Moment hierarchy for the spin-1 Heisenberg model on a four-coordinated tetragonal net, J = (0.5, 1)

Spins 1 sit on an infinite four-coordinated tetragonal net. Its 3D cell has four sites (A1 to A4), and A3(0,0,1) is A3 shifted by (0,0,1) cells. Each cell's eight bonds form two symmetry classes:
class 1, J₁ = 0.5: A1–A3, A1–A3(0,0,1), A2–A4, A2–A4(0,0,1) (making chains)
class 2, J₂ = 1: A1–A2, A1–A4(0,−1,2), A2–A3(−1,0,−1), A3–A4(1,−1,−1) (making chains)
H = Σ J Sᵢ·Sⱼ counts each bond once, with ħ = 1. Bound the ground-state energy per site, e.

Bounds and proved ranges are rounded outwards (lower ends down, upper ends up), and a tiny safety margin can shift even round values. Gaps and percentages come from the printed numbers.

Let c₁, c₂ be the means of ⟨S·S⟩ over each class. Then e = 0.5 c₁ + c₂. Squares give a first bound. Their four-spin terms cancel by S×S = iS, and an unbonded pair is given its extreme S·S.
Let S be A1's spin, and L₁ the sum over A3, A3(0,0,1) and L₂ the sum over A2, A4(0,−1,2). For U = −3.77 S − 0.46 L₁ − L₂ + iS×(0.46 L₁ + L₂) and V = 3.77 + S·(0.46 L₁ + L₂),
  0 ≤ U†·U + V² = 42.6387 + 9.7704 S·L₁ + 19.62 S·L₂ + 0.6348 L₁² + 2.76 L₁·L₂ + 3L₂².
On average S·L₁ = 2c₁, S·L₂ = 2c₂, L₁² ≤ 6, L₁·L₂ ≤ 4 and L₂² ≤ 6, so 19.5408 c₁ + 39.24 c₂ ≥ −75.4875.
Multiplying by 0.02548 gives e ≥ −1.92343 + R, with the remainder R = 0.00211 c₁ + 0.00017 c₂ (rounded away from zero). Since c₁ ≥ −2 and c₂ ≥ −2, R ≥ −0.00456. So e ≥ −1.9280.

Any state bounds e from above. These repeat a unit along the given cell vectors, perhaps with commuting or disjoint gates on top, so that interval arithmetic can evaluate them on the infinite lattice.
optimized unit | repeated by | e ≤
eight unentangled spins | (1,1,0) (1,−1,−1) (0,0,1) | −1.5 + 10⁻⁶
eight spins with 16 commuting gates exp(−iθSᶻSᶻ), one a bond, in local axes | (1,1,0) (1,−1,−1) (0,0,1) | −1.7253
one 10-site, one 9-site and one 5-site cluster | (1,1,0) (1,−1,0) (0,0,3) | −1.6721
one 10-site, one 9-site and one 5-site cluster joined by six 3-site gates | (1,1,0) (1,−1,0) (0,0,3) | −1.7117

The matrix ⟨P†Q⟩ over any list of operators is positive semidefinite in every state. A ground state averaged over symmetries keeps its energy, so entries can be equated under translations and 8 point operations, and many vanish or coincide by spin symmetries and time reversal. Optimizing over the remaining entries, or moments, is a semidefinite program, whose dual certificate is verified in interval arithmetic. The list is centred on A1, with 1 included, and reach is the sum of an operator's sites' distances from the centre, in bonds. For example, with A1, A3, A2 as sites 0 to 2, the matrix's real part, summed over components, includes
P \ Q | S₀ | S₁ | S₂ | iS₀×S₁ | iS₀×S₂
S₀ | 2 | c₁ | c₂ | −c₁ | −c₂
S₁ | c₁ | 2 | ⟨S₁·S₂⟩ | c₁ | 0
S₂ | c₂ | ⟨S₁·S₂⟩ | 2 | 0 | c₂
iS₀×S₁ | −c₁ | c₁ | 0 | 4 − c₁ − ⟨(S₀·S₁)²⟩ | 2⟨S₁·S₂⟩ − Re⟨(S₀·S₁)(S₀·S₂)⟩
iS₀×S₂ | −c₂ | 0 | c₂ | 2⟨S₁·S₂⟩ − Re⟨(S₀·S₁)(S₀·S₂)⟩ | 4 − c₂ − ⟨(S₀·S₂)²⟩

rung | operators added (how many) | moments | e ≥ | relative gap to −1.7253 | uncertified c₁, c₂ | seconds
1 | Sᵢ to reach 1 (5) | 6 | −3.0001 | 74% | −2.00, −2.00 | <0.1
2 | Sᵢ to reach 3 (47) | 140 | −3.0001 | 74% | −2.00, −2.00 | <0.1
3 | Sᵢ·Sⱼ on bonds to reach 5 (52) | 397 | −3.0001 | 74% | −2.00, −2.00 | <0.1
4 | Sᵢ×Sⱼ on bonds to reach 3 (16) | 481 | −1.8427 | 6.8% | −1.05, −1.32 | 0.2
5 | rank-2 SᵢSⱼ on bonds to reach 3 (16) | 481 | −1.8427 | 6.8% | −1.05, −1.32 | 0.2
6 | products of spins two steps apart to reach 2 (54) | 1007 | −1.8063 | 4.7% | −1.01, −1.30 | 0.6
7 | three-spin products to reach 2 (24) | 1150 | −1.8039 | 4.6% | −1.01, −1.30 | 0.7
8 | Sᵢ to reach 5 (243); Sᵢ×Sⱼ on bonds to reach 5 (52); rank-2 SᵢSⱼ on bonds to reach 5 (52) | 4218 | −1.7873 | 3.6% | −1.00, −1.29 | 25
Rank 2 is the symmetric traceless part of the tensor product, and pairs two steps apart get all three products. Three-spin products live on connected triples, as Sᵢ(Sⱼ·Sₖ) and Sᵢ·(Sⱼ×Sₖ). The levels of a two-arm star require 2c₂ ≥ −3, but rungs 1, 2 and 3 have −4.00, −4.00 and −4.00. Rung 4 has −2.64.

Starting from rung 7's −1.8039, each group of operators is either dropped or extended by one shell, and the extensions' gains were used to choose rung 8:
operators | e ≥ if dropped | next reach (how many) | moments | e ≥ if extended
Sᵢ | −1.9163 | 4 (117) | 1977 | −1.7961
Sᵢ·Sⱼ on bonds | −1.8250 | 7 (136) | 2112 | −1.8038
Sᵢ×Sⱼ on bonds | −1.8683 | 5 (52) | 1952 | −1.7968
rank-2 SᵢSⱼ on bonds | −1.8039 | 5 (52) | 1952 | −1.8039
products of spins two steps apart | −1.8320 | not run | – | –
three-spin products | −1.8063 | 3 (72) | 1819 | −1.8025
Dropping Sᵢ costs most, 0.1124 or 143% of that rung's gap. Of the extensions that were run, that of Sᵢ gains most, 0.0078 or 9.9% of that rung's gap.

Rung 8 raises the −1.9280 worked out above to −1.7873, with a separate certificate that isn't printed. So −1.7873 ≤ e ≤ −1.7253, which is 0.2253 to 0.2873 below the unentangled state's −1.5. Quantum Monte Carlo on 768 sites at temperature 1/20 gives an uncertified −1.7587 ± 0.0004, 46% of the way from the lower bound to the upper. Minimizing and maximizing a mean under rung 7 and e ≤ −1.7253 bounds it too.
symmetry-averaged mean | rung 8, uncertified | best trial state | proved range
c₁ | −1.002 | −1.010 | −1.243 to −0.641
c₂ | −1.286 | −1.220 | −1.405 to −1.104
S·S on A1–A1(0,0,1) (2 steps) | 0.804 | not run | 0.084 to 0.993
S·S on A1–A4(0,0,1) (2 steps) | 0.828 | not run | 0.477 to 0.989
S·S on A1–A2(0,0,1) (3 steps) | −0.810 | not run | −1.267 to 0.036
S·S on A1–A3(0,0,−1) (3 steps) | −0.796 | not run | −1.279 to 0.561
S·S on A1–A1(0,0,2) (4 steps) | 0.791 | not run | not run

At other values of the spin S, rung 7 and a state with commuting gates, its repeating unit and angles chosen afresh for each row, give these bounds, beside the rung's uncertified means, all divided by S²:
S | e/S² ≥ | e/S² ≤ | relative gap | c₁ | c₂ | S·S on A1–A1(0,0,1)
1/2 | −2.1654 | −1.9894 | 8.8% | −0.94 | −1.69 | 0.61
3/2 | −1.6963 | −1.6463 | 3.0% | −1.02 | −1.19 | 0.88
2 | −1.6449 | −1.6083 | 2.3% | −1.01 | −1.14 | 0.91
5/2 | −1.6149 | −1.5860 | 1.8% | −1.01 | −1.11 | 0.93
3 | −1.5952 | −1.5713 | 1.5% | −1.01 | −1.09 | 0.94